# Anderson's bound from overlapping clusters, with boundary terms: 8 electrons in 6 orbitals of the guanidinium ion with its N1–C–N4–H9 dihedral at 0°

The guanidinium ion (CH₆N₃⁺, SMILES NC(N)=[NH2+], with its heavy atoms numbered from the left), with its N1–C–N4–H9 dihedral at 0°. Bond lengths in Å: N1–C, C–N3, C–N4 1.33. We keep 8 electrons in 6 atom-centred combinations of RHF/6-31G orbitals, and freeze the other 24. They are 1 = sp(C→N4), 2 = sp(N4→C), 3 = p(N1), 4 = p(C), 5 = p(N3), 6 = p(N4). Only the Coulomb integrals (pp|qq) and the larger exchange integrals (pq|pq) are kept, and the mean field of the others is included in h. Off-diagonal elements of h that are smaller than 40 millihartree are dropped.

H = Σ h_pq E_pq + ½ Σ (pq|rs) (E_pq E_rs − δ_qr E_ps), where E_pq = a†_p↑ a_q↑ + a†_p↓ a_q↓. It is defined by these rounded integrals, in units of 10 millihartree, with h_pq = h_qp and (pq|rs) = (qp|rs) = (rs|pq). Any others are zero.
h11 = −360, h22 = −382, h33 = −276, h44 = −333, h55 = −276, h66 = −331, h12 = −60, h34 = −15, h45 = −15, h46 = −15
(11|11) = 84, (11|22) = 57, (11|33) = 32, (11|44) = 65, (11|55) = 32, (11|66) = 42, (22|22) = 98, (22|33) = 24, (22|44) = 42, (22|55) = 24, (22|66) = 70, (33|33) = 69, (33|44) = 34, (33|55) = 22, (33|66) = 22, (44|44) = 66, (44|55) = 34, (44|66) = 34, (55|55) = 69, (55|66) = 22, (66|66) = 69
(14|14) = 8, (26|26) = 8

Proved bounds are rounded outwards, and the gaps between them come from the printed numbers. Means, estimates and other approximate numbers below are rounded one at a time, so a list of them can miss its exact total in the last digit, and one that shows as zero may just be small. The bounds and gains that are used to compare choices come from unrounded coefficients, so a proof with rounded ones can differ from them. Choices that are combined are tuned again together, so their gains do not simply add.

The aim is to bound the lowest energy E of 8 electrons from below. If H is a sum of terms H_c on small clusters, and each has the lowest level e_c, then every H_c − e_c is a sum of squares, and E ≥ Σ e_c. Let z1 = E_11 − 1 be the excess of electrons in orbital 1, S1 its spin, T12 = E_12 + E_21 a hop and P12 = (E_12² + E_21²)/2 a pair hop, and so on.

## A trial state

For an upper bound use a Gutzwiller state ψ. Start from the determinant with these molecular orbitals, given as unnormalized combinations of orbitals 1 to 6:
two electrons in each of (9, 10, 0, 0, 0, 0), (0, 0, 10, 3, 0, 0), (0, 0, 0, 3, 10, 0) and (0, 0, 0, 3, 0, 10)
Expand it in occupations of the original orbitals, and multiply each term by g_p for every doubly occupied p, with g = (0.9, 0.9, 0.6, 0.9, 0.6, 0.6).
Summing exactly over its determinants gives ⟨z⟩ ≈ (−0.09, 0.09, 0.74, −0.22, 0.74, 0.74) and E ≤ −1688.29.

## Making H short-ranged

Choose a few clusters so that every hop and exchange integral lies in one, preferring those whose couplings are strong and share an orbital: A = {1, 2, 4}, B = {1, 2, 6}, C = {3, 4, 5} and D = {3, 4, 6}. We allow at most four clusters of three orbitals, and stop sooner if an extra one would add little in that respect.
In terms of the z, H has the constant −1410, the linear terms −94 z1 − 120 z2 − 107.5 z3 − 95 z4 − 107.5 z5 − 110.5 z6, and the repulsion ½ Σ J_pq z_p z_q, with J_pq = (pp|qq) − ½ (pq|pq) for p ≠ q and J_pp = (pp|pp). An exchange integral also contributes (pq|pq)(P_pq − 2 S_p·S_q). The repulsion reaches beyond the clusters, so split it into a part that fits inside them and a long-ranged part W(z) that is a sum of squares when the charges add up to zero. The more is kept inside, the less is lost with W. Tuned numerically for clusters that share each term equally, and rounded, the part inside is
13.6 z1² + 28.6 z2² + 10.6 z3² + 3.2 z4² + 23.7 z5² + 22.9 z6² + 8.3 z1 z2 + 14.6 z1 z4 + 12.5 z1 z6 + 3.6 z2 z4 + 44.5 z2 z6 − 18.5 z3 z4 − 9.3 z3 z5 − 11.7 z3 z6 − 6 z4 z5 − 7.3 z4 z6
Exact elimination shows that the rest, W, is nonnegative for charges that add up to zero. So W(z − m) ≥ 0 for m = (−0.1, 0.1, 0.8, −0.2, 0.7, 0.7), which is near ⟨z⟩ and has the same sum as z. Dropping that square leaves W(z) − W(z − m), which has at most a constant and terms that are linear in z. Since Σ z = 2, we can also take a tuned chemical potential μ = −19.2 from every linear term and put it in the constant, which matters because the number of electrons in a cluster is not fixed. Then
H ≥ −1501.663 − 16.24 z1 − 58.22 z2 − 15.86 z3 + 10.39 z4 − 41.54 z5 − 41.76 z6 + 13.6 z1² + 28.6 z2² + 10.6 z3² + 3.2 z4² + 23.7 z5² + 22.9 z6² + 8.3 z1 z2 + 14.6 z1 z4 + 12.5 z1 z6 + 3.6 z2 z4 + 44.5 z2 z6 − 18.5 z3 z4 − 9.3 z3 z5 − 11.7 z3 z6 − 6 z4 z5 − 7.3 z4 z6 − 60 T12 − 16 S1·S4 + 8 P14 − 16 S2·S6 + 8 P26 − 15 T34 − 15 T45 − 15 T46

## Equal shares

Divide each term about equally among the clusters that contain it:
HA = −8.1 z1 − 29.1 z2 + 3.5 z4 + 6.8 z1² + 14.3 z2² + 1.1 z4² + 4.2 z1 z2 − 30 T12 + 14.6 z1 z4 − 16 S1·S4 + 8 P14 + 3.6 z2 z4
HB = −8.14 z1 − 29.12 z2 − 20.9 z6 + 6.8 z1² + 14.3 z2² + 11.4 z6² + 4.1 z1 z2 − 30 T12 + 12.5 z1 z6 + 44.5 z2 z6 − 16 S2·S6 + 8 P26
HC = −7.9 z3 + 3.5 z4 − 41.54 z5 + 5.3 z3² + 1.1 z4² + 23.7 z5² − 9.3 z3 z4 − 7.5 T34 − 9.3 z3 z5 − 6 z4 z5 − 15 T45
HD = −7.96 z3 + 3.39 z4 − 20.86 z6 + 5.3 z3² + z4² + 11.5 z6² − 9.2 z3 z4 − 7.5 T34 − 11.7 z3 z6 − 7.3 z4 z6 − 15 T46

| cluster | lowest level, rounded down, with its three best numbers of electrons |
| --- | --- |
| A | −55.27 with 2 (singlet); −55.27 with 3 (doublet); −55.09 with 4 (singlet) |
| B | −37.33 with 2 (singlet); −55.22 with 3 (doublet); −63.08 with 4 (singlet) |
| C | −40.43 with 4 (singlet); −39.51 with 5 (doublet); −40.44 with 6 (singlet) |
| D | −35.8 with 4 (singlet); −34.56 with 5 (doublet); −35.83 with 6 (singlet) |

So E ≥ −1501.663 − 55.27 − 63.08 − 40.44 − 35.83 = −1696.283.

## Where the clusters disagree

The bound can be low because we dropped a square, or because the separate ground states of the clusters fail to fit together into one state of all the electrons. To fit, they must at least agree about the orbitals that they share. We compare seven types of operator on those orbitals: charges, squared charges, products of charges, hops, spin couplings, pair hops and hops times charges, by which we mean (z_p + z_q) T_pq. Here are the means in those ground states, for up to three operators of each type, on which they differ most.

| operator | in each cluster | in ψ |
| --- | --- | --- |
| z1 | −0.25 in A, 0.18 in B | −0.09 |
| z2 | 0.25 in A, −0.12 in B | 0.09 |
| z4 | 0.00 in A, 1.00 in C, 1.00 in D | −0.22 |
| z4² | 0.00 in A, 1.00 in C, 1.00 in D | 0.48 |
| z1 z2 | −0.47 in A, −0.41 in B | −0.45 |

Adding x times an operator to one cluster and taking it from another leaves the sum unchanged. To first order it raises the bound by x times the difference of the means, so it should be added where its mean is larger. But that holds only until another level of a cluster becomes its lowest, which can be almost at once, as tuning μ tends to leave two levels nearly tied. So the means are only a guide. Even operators that aren't in H can be moved.

Here is the bound when some types of operator may be moved in the best way, with μ and the split of the repulsion tuned again each time (computed, not proved). With exactly equal shares it is about −1696.09, and all the types together would give about −1690.54. To find which of them matter, add them one at a time, best first. Stop at four, or once all the rest would gain less than 1 millihartree or 8% of the remaining gap to the upper bound. Besides rounding, two things can make a proof fall short of these bounds: its tuning favours small coefficients, and leaves W a safety margin.

Alone: charges, −1690.93; squared charges, −1693.14; products of charges, −1695.88; hops, −1695.83; spin couplings, −1695.92; pair hops, −1696.06; hops times charges, −1696.03. Take the charges.

Adding next: squared charges, −1690.69; products of charges, −1690.85; hops, −1690.90; spin couplings, −1690.86; pair hops, −1690.93; hops times charges, −1690.84. Take the squared charges.

## A second bound

Tuned again for that choice, and rounded, the part inside is
18.1 z1² + 33.1 z2² + 26.4 z3² + 3.6 z4² + 26.4 z5² + 20.6 z6² + 17.2 z1 z2 + 7.7 z1 z4 + 4.2 z1 z6 − 3.3 z2 z4 + 36.2 z2 z6 − 3.5 z3 z4 + 5.8 z3 z5 − 3.5 z4 z5 − 9.3 z4 z6
Exact elimination shows that the new W is also nonnegative for charges that add up to zero. With the same m, and μ = −16.6,
H ≥ −1473.6 − 14.4 z1 − 56.4 z2 − 59.5 z3 − 4.4 z4 − 59.5 z5 − 50.9 z6 + 18.1 z1² + 33.1 z2² + 26.4 z3² + 3.6 z4² + 26.4 z5² + 20.6 z6² + 17.2 z1 z2 + 7.7 z1 z4 + 4.2 z1 z6 − 3.3 z2 z4 + 36.2 z2 z6 − 3.5 z3 z4 + 5.8 z3 z5 − 3.5 z4 z5 − 9.3 z4 z6 − 60 T12 − 16 S1·S4 + 8 P14 − 16 S2·S6 + 8 P26 − 15 T34 − 15 T45 − 15 T46

Letting the charges and squared charges move, and rounding, gives
HA = −18.6 z1 − 29 z2 + 1.8 z4 + 7.9 z1² + 15.5 z2² + 0.8 z4² + 8.6 z1 z2 − 30 T12 + 7.7 z1 z4 − 16 S1·S4 + 8 P14 − 3.3 z2 z4
HB = 4.2 z1 − 27.4 z2 − 11.3 z6 + 10.2 z1² + 17.6 z2² + 5.4 z6² + 8.6 z1 z2 − 30 T12 + 4.2 z1 z6 + 36.2 z2 z6 − 16 S2·S6 + 8 P26
HC = −32.2 z3 − 5.2 z4 − 59.5 z5 + 13.2 z3² + z4² + 26.4 z5² − 1.8 z3 z4 − 7.5 T34 + 5.8 z3 z5 − 3.5 z4 z5 − 15 T45
HD = −27.3 z3 − z4 − 39.6 z6 + 13.2 z3² + 1.8 z4² + 15.2 z6² − 1.7 z3 z4 − 7.5 T34 − 9.3 z4 z6 − 15 T46

| cluster | lowest level, rounded down, with its three best numbers of electrons |
| --- | --- |
| A | −54.17 with 2 (singlet); −54.18 with 3 (doublet); −54.13 with 4 (singlet) |
| B | −57.37 with 2 (singlet); −57.39 with 3 (doublet); −57.36 with 4 (singlet) |
| C | −56.81 with 4 (singlet); −56.87 with 5 (doublet); −55.8 with 6 (singlet) |
| D | −48.77 with 4 (singlet); −48.73 with 5 (doublet); −48.7 with 6 (singlet) |

So E ≥ −1473.6 − 54.18 − 57.39 − 56.87 − 48.77 = −1690.81.

The lower bound is at most 2.52 below the upper bound. Evaluating each nonnegative part in ψ shows where that slack lies.

| part | slack |
| --- | --- |
| the dropped square W(z − m) | 0.00 |
| cluster A, above its lowest level | 0.71 |
| cluster B, above its lowest level | 1.63 |
| cluster C, above its lowest level | 0.07 |
| cluster D, above its lowest level | 0.10 |
| rounding of the total and of the rows above | 0.01 |

## Result

So −1690.81 ≤ E ≤ −1688.29 is proved for this Hamiltonian. The window is 2.52 wide (about 25 millihartree). Diagonalizing in floating point gives E ≈ −1689.52, which isn't part of the proof.

# The same method for 8 electrons in 6 orbitals of the guanidinium ion with its N1–C–N4–H9 dihedral at 88°

The guanidinium ion (CH₆N₃⁺, SMILES NC(N)=[NH2+], with its heavy atoms numbered from the left), turned about its C–N4 bond so that the dihedral N1–C–N4–H9 is 88° (from 0°). Bond lengths in Å: N1–C, C–N3, C–N4 1.33. We keep 8 electrons in 6 atom-centred combinations of RHF/6-31G orbitals, and freeze the other 24. They are 1 = sp(C→N4), 2 = sp(N4→C), 3 = p(N1), 4 = p(C), 5 = p(N3), 6 = p(N4). Only the Coulomb integrals (pp|qq) and the larger exchange integrals (pq|pq) are kept, and the mean field of the others is included in h. Off-diagonal elements of h that are smaller than 40 millihartree are dropped.

H = Σ h_pq E_pq + ½ Σ (pq|rs) (E_pq E_rs − δ_qr E_ps), where E_pq = a†_p↑ a_q↑ + a†_p↓ a_q↓. It is defined by these rounded integrals, in units of 10 millihartree, with h_pq = h_qp and (pq|rs) = (qp|rs) = (rs|pq). Any others are zero.
h11 = −360, h22 = −384, h33 = −275, h44 = −329, h55 = −275, h66 = −335, h12 = −60, h34 = −15, h45 = −15
(11|11) = 84, (11|22) = 57, (11|33) = 32, (11|44) = 64, (11|55) = 32, (11|66) = 42, (22|22) = 97, (22|33) = 25, (22|44) = 42, (22|55) = 25, (22|66) = 68, (33|33) = 69, (33|44) = 34, (33|55) = 22, (33|66) = 22, (44|44) = 64, (44|55) = 34, (44|66) = 34, (55|55) = 69, (55|66) = 22, (66|66) = 64
(14|14) = 7, (26|26) = 7

The aim is to bound the lowest energy E of 8 electrons from below.

## A trial state

For an upper bound use a Gutzwiller state ψ. Start from the determinant with these molecular orbitals, given as unnormalized combinations of orbitals 1 to 6:
two electrons in each of (19, 20, 0, 0, 0, 0), (0, 0, 20, 6, −1, 0), (0, 0, −1, 6, 20, 0) and (0, 0, 0, 0, 0, 1)
Expand it in occupations of the original orbitals, and multiply each term by g_p for every doubly occupied p, with g = (0.9, 0.85, 0.55, 0.9, 0.55, 0.7).
Summing exactly over its determinants gives ⟨z⟩ ≈ (−0.02, 0.02, 0.65, −0.30, 0.65, 1.00) and E ≤ −1688.28.

## Making H short-ranged

Choose a few clusters so that every hop and exchange integral lies in one, preferring those whose couplings are strong and share an orbital: A = {1, 2, 4}, B = {1, 2, 6}, C = {1, 3, 4} and D = {3, 4, 5}. We allow at most four clusters of three orbitals, and stop sooner if an extra one would add little in that respect.
In terms of the z, H has the constant −1410, the linear terms −94.5 z1 − 122 z2 − 105.5 z3 − 92.5 z4 − 105.5 z5 − 118.5 z6, and the repulsion ½ Σ J_pq z_p z_q, with J_pq = (pp|qq) − ½ (pq|pq) for p ≠ q and J_pp = (pp|pp). An exchange integral also contributes (pq|pq)(P_pq − 2 S_p·S_q). The repulsion reaches beyond the clusters, so split it into a part that fits inside them and a long-ranged part W(z) that is a sum of squares when the charges add up to zero. Tuned numerically for clusters that share each term equally, and rounded, the part inside is
2.8 z1² + 12 z2² + 24.3 z3² + z4² + 23.9 z5² − 1.9 z6² − 16.9 z1 z2 + 0.1 z1 z3 + 3.4 z1 z4 − 4.6 z1 z6 − 6 z2 z4 + 12.6 z2 z6 − 5.5 z3 z4 + 1.3 z3 z5 − 5.9 z4 z5
Exact elimination shows that the rest, W, is nonnegative for charges that add up to zero. So W(z − m) ≥ 0 for m = (0, 0, 0.6, −0.3, 0.7, 1), which is near ⟨z⟩ and has the same sum as z. Dropping that square leaves W(z) − W(z − m), which has at most a constant and terms that are linear in z. Since Σ z = 2, we can also take a tuned chemical potential μ = −29.4 from every linear term and put it in the constant, which matters because the number of electrons in a cluster is not fixed. Then
H ≥ −1525.961 + 5.91 z1 − 22.6 z2 − 39.22 z3 + 3.93 z4 − 38.81 z5 − 2.9 z6 + 2.8 z1² + 12 z2² + 24.3 z3² + z4² + 23.9 z5² − 1.9 z6² − 16.9 z1 z2 + 0.1 z1 z3 + 3.4 z1 z4 − 4.6 z1 z6 − 6 z2 z4 + 12.6 z2 z6 − 5.5 z3 z4 + 1.3 z3 z5 − 5.9 z4 z5 − 60 T12 − 14 S1·S4 + 7 P14 − 14 S2·S6 + 7 P26 − 15 T34 − 15 T45

## Equal shares

Divide each term about equally among the clusters that contain it:
HA = 2 z1 − 11.3 z2 + 1.3 z4 + 0.9 z1² + 6 z2² + 0.3 z4² − 8.4 z1 z2 − 30 T12 + 1.7 z1 z4 − 7 S1·S4 + 3.5 P14 − 6 z2 z4
HB = 2 z1 − 11.3 z2 − 2.9 z6 + 0.9 z1² + 6 z2² − 1.9 z6² − 8.5 z1 z2 − 30 T12 − 4.6 z1 z6 + 12.6 z2 z6 − 14 S2·S6 + 7 P26
HC = 1.91 z1 − 19.6 z3 + 1.3 z4 + z1² + 12.2 z3² + 0.3 z4² + 0.1 z1 z3 + 1.7 z1 z4 − 7 S1·S4 + 3.5 P14 − 2.8 z3 z4 − 7.5 T34
HD = −19.62 z3 + 1.33 z4 − 38.81 z5 + 12.1 z3² + 0.4 z4² + 23.9 z5² − 2.7 z3 z4 − 7.5 T34 + 1.3 z3 z5 − 5.9 z4 z5 − 15 T45

| cluster | lowest level, rounded down, with its three best numbers of electrons |
| --- | --- |
| A | −54.07 with 2 (singlet); −54.06 with 3 (doublet); −54.13 with 4 (singlet) |
| B | −58.03 with 2 (singlet); −54.25 with 3 (doublet); −58 with 4 (singlet) |
| C | −14.72 with 2 (singlet); −14.86 with 3 (doublet); −14.88 with 4 (singlet) |
| D | −30.59 with 3 (doublet); −39.92 with 4 (singlet); −33.83 with 5 (doublet) |

So E ≥ −1525.961 − 54.13 − 58.03 − 14.88 − 39.92 = −1692.921.

## Where the clusters disagree

The bound can be low because we dropped a square, or because the separate ground states of the clusters fail to fit together into one state of all the electrons. Here are the means in those ground states, for up to three operators of each type, on which they differ most.

| operator | in each cluster | in ψ |
| --- | --- | --- |
| z1 | −0.26 in A, −0.38 in B, 0.21 in C | −0.02 |
| z3 | 0.80 in C, 0.70 in D | 0.65 |
| z4 | 1.00 in A, −0.01 in C, −0.30 in D | −0.30 |
| z1² | 0.49 in A, 0.54 in B, 1.00 in C | 0.43 |
| z3² | 0.81 in C, 0.71 in D | 0.67 |
| z4² | 1.00 in A, 0.81 in C, 0.48 in D | 0.48 |
| z1 z2 | −0.48 in A, −0.52 in B | −0.43 |
| T12 | 1.91 in A, 1.83 in B | 1.98 |
| S1·S2 | −0.39 in A, −0.35 in B | −0.42 |
| P12 | 0.40 in A, 0.37 in B | 0.43 |
| z1 z4 | −0.27 in A, −0.80 in C | 0.01 |
| P14 | −0.06 in A, −0.81 in C | 0.00 |
| z3 z4 | −0.02 in C, −0.39 in D | −0.39 |
| T34 | 0.88 in C, 1.23 in D | 1.32 |
| (z3 + z4) T34 | 0.00 in C, 0.29 in D | 0.27 |

Here is the bound when some types of operator may be moved in the best way, with μ and the split of the repulsion tuned again each time (computed, not proved). With exactly equal shares it is about −1692.70, and all the types together would give about −1688.77.

Alone: charges, −1690.69; squared charges, −1692.07; products of charges, −1691.75; hops, −1692.65; spin couplings, −1692.43; pair hops, −1691.74; hops times charges, −1692.13. Take the charges.

Adding next: squared charges, −1690.31; products of charges, −1689.77; hops, −1690.66; spin couplings, −1690.59; pair hops, −1690.12; hops times charges, −1690.42. Take the products of charges.

Adding next: squared charges, −1689.57; hops, −1689.57; spin couplings, −1689.44; pair hops, −1689.45; hops times charges, −1689.63. Take the spin couplings.

Adding next: squared charges, −1689.15; hops, −1689.23; pair hops, −1688.85; hops times charges, −1689.25. Take the pair hops.

## A second bound

Tuned again for that choice, and rounded, the part inside is
13.5 z2² + 16.6 z3² + 1.5 z4² + 16.6 z5² + 9.3 z6² − 19.9 z1 z2 + 16.6 z1 z4 − 21.7 z1 z6 + 5.1 z2 z4 + 7.8 z2 z6 − 14.3 z3 z4 − 13.7 z3 z5 − 14.3 z4 z5
Exact elimination shows that the new W is also nonnegative for charges that add up to zero. With the same m, and μ = −26.5,
H ≥ −1518.217 + 24.13 z1 − 17.37 z2 − 25.02 z3 + 12.49 z4 − 25.01 z5 − 28.2 z6 + 13.5 z2² + 16.6 z3² + 1.5 z4² + 16.6 z5² + 9.3 z6² − 19.9 z1 z2 + 16.6 z1 z4 − 21.7 z1 z6 + 5.1 z2 z4 + 7.8 z2 z6 − 14.3 z3 z4 − 13.7 z3 z5 − 14.3 z4 z5 − 60 T12 − 14 S1·S4 + 7 P14 − 14 S2·S6 + 7 P26 − 15 T34 − 15 T45

Letting the charges, products of charges, spin couplings and pair hops move, and rounding, gives
HA = 2 z1 − 8.7 z2 + z4 + 6.8 z2² + 0.5 z4² − 10.4 z1 z2 − 30 T12 + 34.1 S1·S2 − 25.5 P12 + 16.6 z1 z4 − 14 S1·S4 + 7 P14 + 5.1 z2 z4
HB = 22.1 z1 − 8.67 z2 − 28.2 z6 + 6.7 z2² + 9.3 z6² − 9.5 z1 z2 − 30 T12 − 34.1 S1·S2 + 25.5 P12 − 21.7 z1 z6 + 7.8 z2 z6 − 14 S2·S6 + 7 P26
HC = 0.03 z1 − 16.2 z3 + 2.9 z4 + 8.3 z3² + 0.5 z4² − 7.2 z3 z4 − 7.5 T34 − 4.7 S3·S4 + 0.9 P34
HD = −8.82 z3 + 8.59 z4 − 25.01 z5 + 8.3 z3² + 0.5 z4² + 16.6 z5² − 7.1 z3 z4 − 7.5 T34 + 4.7 S3·S4 − 0.9 P34 − 13.7 z3 z5 − 14.3 z4 z5 − 15 T45

| cluster | lowest level, rounded down, with its three best numbers of electrons |
| --- | --- |
| A | −78.24 with 2 (singlet); −78.19 with 3 (doublet); −78.16 with 4 (singlet) |
| B | −45.91 with 3 (doublet); −45.93 with 4 (singlet); −45.91 with 5 (doublet) |
| C | −11.68 with 3 (doublet); −11.73 with 4 (singlet); −11.7 with 5 (doublet) |
| D | −34.99 with 4 (singlet); −32.31 with 5 (doublet); −34.94 with 6 (singlet) |

So E ≥ −1518.217 − 78.24 − 45.93 − 11.73 − 34.99 = −1689.107.

The lower bound is at most 0.83 below the upper bound.

| part | slack |
| --- | --- |
| the dropped square W(z − m) | 0.09 |
| cluster A, above its lowest level | 0.51 |
| cluster B, above its lowest level | 0.11 |
| cluster C, above its lowest level | 0.11 |
| cluster D, above its lowest level | 0.01 |

## Result

So, rounding outwards, −1689.11 ≤ E ≤ −1688.28 is proved for this Hamiltonian. The window is 0.83 wide (about 8.3 millihartree). Diagonalizing in floating point gives E ≈ −1688.65, which isn't part of the proof.

# The same method for 7 electrons in 5 orbitals of the radical [NH]C(N)=S

The radical CH₃N₂S (SMILES [NH]C(N)=S, with its heavy atoms numbered from the left). Bond lengths in Å: N1–C 1.27. We keep 7 electrons in 5 atom-centred combinations of ROHF/6-31G orbitals of the doublet, and freeze the other 32. They are 1 = s(S), 2 = p(N1), 3 = p(C), 4 = p(S), 5 = p′(S). Only the Coulomb integrals (pp|qq) and the larger exchange integrals (pq|pq) are kept, and the mean field of the others is included in h. Off-diagonal elements of h that are smaller than 40 millihartree are dropped.

H = Σ h_pq E_pq + ½ Σ (pq|rs) (E_pq E_rs − δ_qr E_ps), where E_pq = a†_p↑ a_q↑ + a†_p↓ a_q↓. It is defined by these rounded integrals, in units of 5 millihartree, with h_pq = h_qp and (pq|rs) = (qp|rs) = (rs|pq). Any others are zero.
h11 = −600, h22 = −357, h33 = −391, h44 = −514, h55 = −516, h23 = −35, h35 = −18
(11|11) = 111, (11|22) = 35, (11|33) = 47, (11|44) = 93, (11|55) = 95, (22|22) = 136, (22|33) = 70, (22|44) = 39, (22|55) = 38, (33|33) = 124, (33|44) = 52, (33|55) = 52, (44|44) = 94, (44|55) = 85, (55|55) = 97
(14|14) = 19, (15|15) = 19, (45|45) = 5

The aim is to bound the lowest energy E of 7 electrons from below.

## A trial state

For an upper bound use a Gutzwiller state ψ. Start from the determinant with these molecular orbitals, given as unnormalized combinations of orbitals 1 to 5:
two electrons in each of (1, 0, 0, 0, 0), (0, 5, 3, 0, 3) and (0, 0, 0, 1, 0)
one up electron in (0, −11, −2, 0, 20)
Expand it in occupations of the original orbitals, and multiply each term by g_p for every doubly occupied p, with g = (1, 0.45, 0.95, 1, 0.35).
Summing exactly over its determinants gives ⟨z⟩ ≈ (1.00, 0.12, −0.16, 1.00, 0.04) and E ≤ −2163.68.

## Making H short-ranged

Choose a few clusters so that every hop and exchange integral lies in one, preferring those whose couplings are strong and share an orbital: A = {1, 3, 5}, B = {1, 4, 5}, C = {2, 3, 5} and D = {3, 4, 5}. We allow at most four clusters of three orbitals, and stop sooner if an extra one would add little in that respect.
In terms of the z, H has the constant −1793.5, the linear terms −293.5 z1 − 107 z2 − 108 z3 − 210 z4 − 209.5 z5, and the repulsion ½ Σ J_pq z_p z_q, with J_pq = (pp|qq) − ½ (pq|pq) for p ≠ q and J_pp = (pp|pp). An exchange integral also contributes (pq|pq)(P_pq − 2 S_p·S_q). The repulsion reaches beyond the clusters, so split it into a part that fits inside them and a long-ranged part W(z) that is a sum of squares when the charges add up to zero. Tuned numerically for clusters that share each term equally, and rounded, the part inside is
−15.7 z1² + 52.4 z2² + 18.8 z3² + 15.6 z4² + 7.8 z5² − 17.2 z1 z3 + 3.8 z1 z4 − 9.9 z1 z5 + 11.3 z2 z3 − 7.2 z2 z5 − 14.8 z3 z4 − 21.3 z3 z5 + 11.1 z4 z5
Exact elimination shows that the rest, W, is nonnegative for charges that add up to zero. So W(z − m) ≥ 0 for m = (1, 0.1, −0.2, 1, 0.1), which is near ⟨z⟩ and has the same sum as z. Dropping that square leaves W(z) − W(z − m), which has at most a constant and terms that are linear in z. Since Σ z = 2, we can also take a tuned chemical potential μ = −36.6 from every linear term and put it in the constant, which matters because the number of electrons in a cluster is not fixed. Then
H ≥ −2046.983 − 34.6 z1 − 0.5 z2 + 55.52 z3 − 33.22 z4 − 8.1 z5 − 15.7 z1² + 52.4 z2² + 18.8 z3² + 15.6 z4² + 7.8 z5² − 17.2 z1 z3 + 3.8 z1 z4 − 9.9 z1 z5 + 11.3 z2 z3 − 7.2 z2 z5 − 14.8 z3 z4 − 21.3 z3 z5 + 11.1 z4 z5 − 38 S1·S4 + 19 P14 − 38 S1·S5 + 19 P15 − 35 T23 − 18 T35 − 10 S4·S5 + 5 P45

## Equal shares

Divide each term about equally among the clusters that contain it:
HA = −17.3 z1 + 18.5 z3 − 2 z5 − 7.8 z1² + 6.3 z3² + 1.9 z5² − 17.2 z1 z3 − 5 z1 z5 − 19 S1·S5 + 9.5 P15 − 7.1 z3 z5 − 6 T35
HB = −17.3 z1 − 16.6 z4 − 2 z5 − 7.9 z1² + 7.8 z4² + 1.9 z5² + 3.8 z1 z4 − 38 S1·S4 + 19 P14 − 4.9 z1 z5 − 19 S1·S5 + 9.5 P15 + 5.5 z4 z5 − 5 S4·S5 + 2.5 P45
HC = −0.5 z2 + 18.5 z3 − 2 z5 + 52.4 z2² + 6.3 z3² + 1.9 z5² + 11.3 z2 z3 − 35 T23 − 7.2 z2 z5 − 7.1 z3 z5 − 6 T35
HD = 18.52 z3 − 16.62 z4 − 2.1 z5 + 6.2 z3² + 7.8 z4² + 2.1 z5² − 14.8 z3 z4 − 7.1 z3 z5 − 6 T35 + 5.6 z4 z5 − 5 S4·S5 + 2.5 P45

| cluster | lowest level, rounded down, with its three best numbers of electrons |
| --- | --- |
| A | −32.51 with 4 (singlet); −32.59 with 5 (doublet); −29.7 with 6 (singlet) |
| B | −30.3 with 4 (singlet); −30.2 with 5 (doublet); −29.7 with 6 (singlet) |
| C | −49 with 2 (singlet); −52.3 with 3 (doublet); −52.35 with 4 (singlet) |
| D | −15.22 with 1 (doublet); −15.41 with 2 (triplet); −15.39 with 4 (singlet) |

So E ≥ −2046.983 − 32.59 − 30.3 − 52.35 − 15.41 = −2177.633.

## Where the clusters disagree

The bound can be low because we dropped a square, or because the separate ground states of the clusters fail to fit together into one state of all the electrons. Here are the means in those ground states, for up to three operators of each type, on which they differ most.

| operator | in each cluster | in ψ |
| --- | --- | --- |
| z3 | 0.14 in A, −0.13 in C, −0.91 in D | −0.16 |
| z4 | 0.75 in B, 0.00 in D | 1.00 |
| z5 | 0.86 in A, −0.43 in B, 0.99 in C, −0.09 in D | 0.04 |
| z3² | 0.14 in A, 0.36 in C, 0.91 in D | 0.35 |
| z4² | 1.00 in B, 0.00 in D | 1.00 |
| z5² | 0.86 in A, 1.00 in B, 0.99 in C, 0.09 in D | 0.07 |
| z1 z5 | 0.86 in A, −0.75 in B | 0.04 |
| P15 | 0.00 in A, −0.67 in B | 0.00 |
| z3 z5 | 0.00 in A, −0.14 in C, 0.00 in D | −0.06 |
| T35 | 0.69 in A, 0.25 in C, 0.56 in D | 0.58 |
| (z3 + z5) T35 | 0.69 in A, 0.15 in C, −0.56 in D | −0.01 |
| z4 z5 | −0.69 in B, 0.00 in D | 0.04 |
| S4·S5 | 0.00 in B, 0.23 in D | 0.00 |
| P45 | 0.60 in B, 0.00 in D | 0.00 |

Here is the bound when some types of operator may be moved in the best way, with μ and the split of the repulsion tuned again each time (computed, not proved). With exactly equal shares it is about −2177.36, and all the types together would give about −2163.75.

Alone: charges, −2171.04; squared charges, −2176.31; products of charges, −2175.92; hops, −2169.81; spin couplings, −2170.78; pair hops, −2175.27; hops times charges, −2176.96. Take the hops.

Adding next: charges, −2166.43; squared charges, −2165.75; products of charges, −2168.95; spin couplings, −2168.75; pair hops, −2169.54; hops times charges, −2169.30. Take the squared charges.

Adding next: charges, −2163.76; products of charges, −2163.78; spin couplings, −2165.61; pair hops, −2165.52; hops times charges, −2165.67. Take the charges.

## A second bound

Tuned again for that choice, and rounded, the part inside is
9.5 z1² + 70.5 z2² + 51 z3² + 5.2 z4² + 7.5 z5² − 1.5 z1 z3 + 1.9 z1 z4 + 6.6 z1 z5 + 61.6 z2 z3 − 0.4 z2 z5 − 0.4 z3 z4 + 0.1 z3 z5
Exact elimination shows that the new W is also nonnegative for charges that add up to zero. With the same m, and μ = −31.7,
H ≥ −2029.663 − 86.51 z1 + 0.36 z2 + 26.23 z3 − 11.43 z4 − 14.74 z5 + 9.5 z1² + 70.5 z2² + 51 z3² + 5.2 z4² + 7.5 z5² − 1.5 z1 z3 + 1.9 z1 z4 + 6.6 z1 z5 + 61.6 z2 z3 − 0.4 z2 z5 − 0.4 z3 z4 + 0.1 z3 z5 − 38 S1·S4 + 19 P14 − 38 S1·S5 + 19 P15 − 35 T23 − 18 T35 − 10 S4·S5 + 5 P45

Letting the hops, squared charges and charges move, and rounding, gives
HA = −43.3 z1 + 1.5 z3 − 3.9 z5 + 4.8 z1² + 0.6 z5² − 1.5 z1 z3 + 3.3 z1 z5 − 19 S1·S5 + 9.5 P15
HB = −43.21 z1 − 5.7 z4 − 3.9 z5 + 4.7 z1² + 2.6 z4² + 0.6 z5² + 1.9 z1 z4 − 38 S1·S4 + 19 P14 + 3.3 z1 z5 − 19 S1·S5 + 9.5 P15 − 5 S4·S5 + 2.5 P45
HC = 0.36 z2 + 24.3 z3 − 6.7 z5 + 70.5 z2² + 51 z3² + 6 z5² + 61.6 z2 z3 − 35 T23 − 0.4 z2 z5 − 18 T35
HD = 0.43 z3 − 5.73 z4 − 0.24 z5 + 2.6 z4² + 0.3 z5² − 0.4 z3 z4 + 0.1 z3 z5 − 5 S4·S5 + 2.5 P45

| cluster | lowest level, rounded down, with its three best numbers of electrons |
| --- | --- |
| A | −38.5 with 3 (doublet); −38.5 with 4 (singlet); −38.5 with 6 (singlet) |
| B | −39.76 with 4 (triplet); −39.71 with 5 (doublet); −39.71 with 6 (singlet) |
| C | −41.11 with 2 (singlet); −52.81 with 3 (doublet); −52.75 with 4 (singlet) |
| D | −3.12 with 2 (singlet); −3.16 with 3 (doublet); −3.2 with 4 (singlet) |

So E ≥ −2029.663 − 38.5 − 39.76 − 52.81 − 3.2 = −2163.933.

The lower bound is at most 0.26 below the upper bound.

| part | slack |
| --- | --- |
| the dropped square W(z − m) | 0.03 |
| cluster A, above its lowest level | 0.02 |
| cluster B, above its lowest level | 0.07 |
| cluster C, above its lowest level | 0.05 |
| cluster D, above its lowest level | 0.07 |
| rounding of the total and of the rows above | 0.02 |

## Result

So, rounding outwards, −2163.94 ≤ E ≤ −2163.68 is proved for this Hamiltonian. The window is 0.26 wide (about 1.3 millihartree). Diagonalizing in floating point gives E ≈ −2163.75, which isn't part of the proof.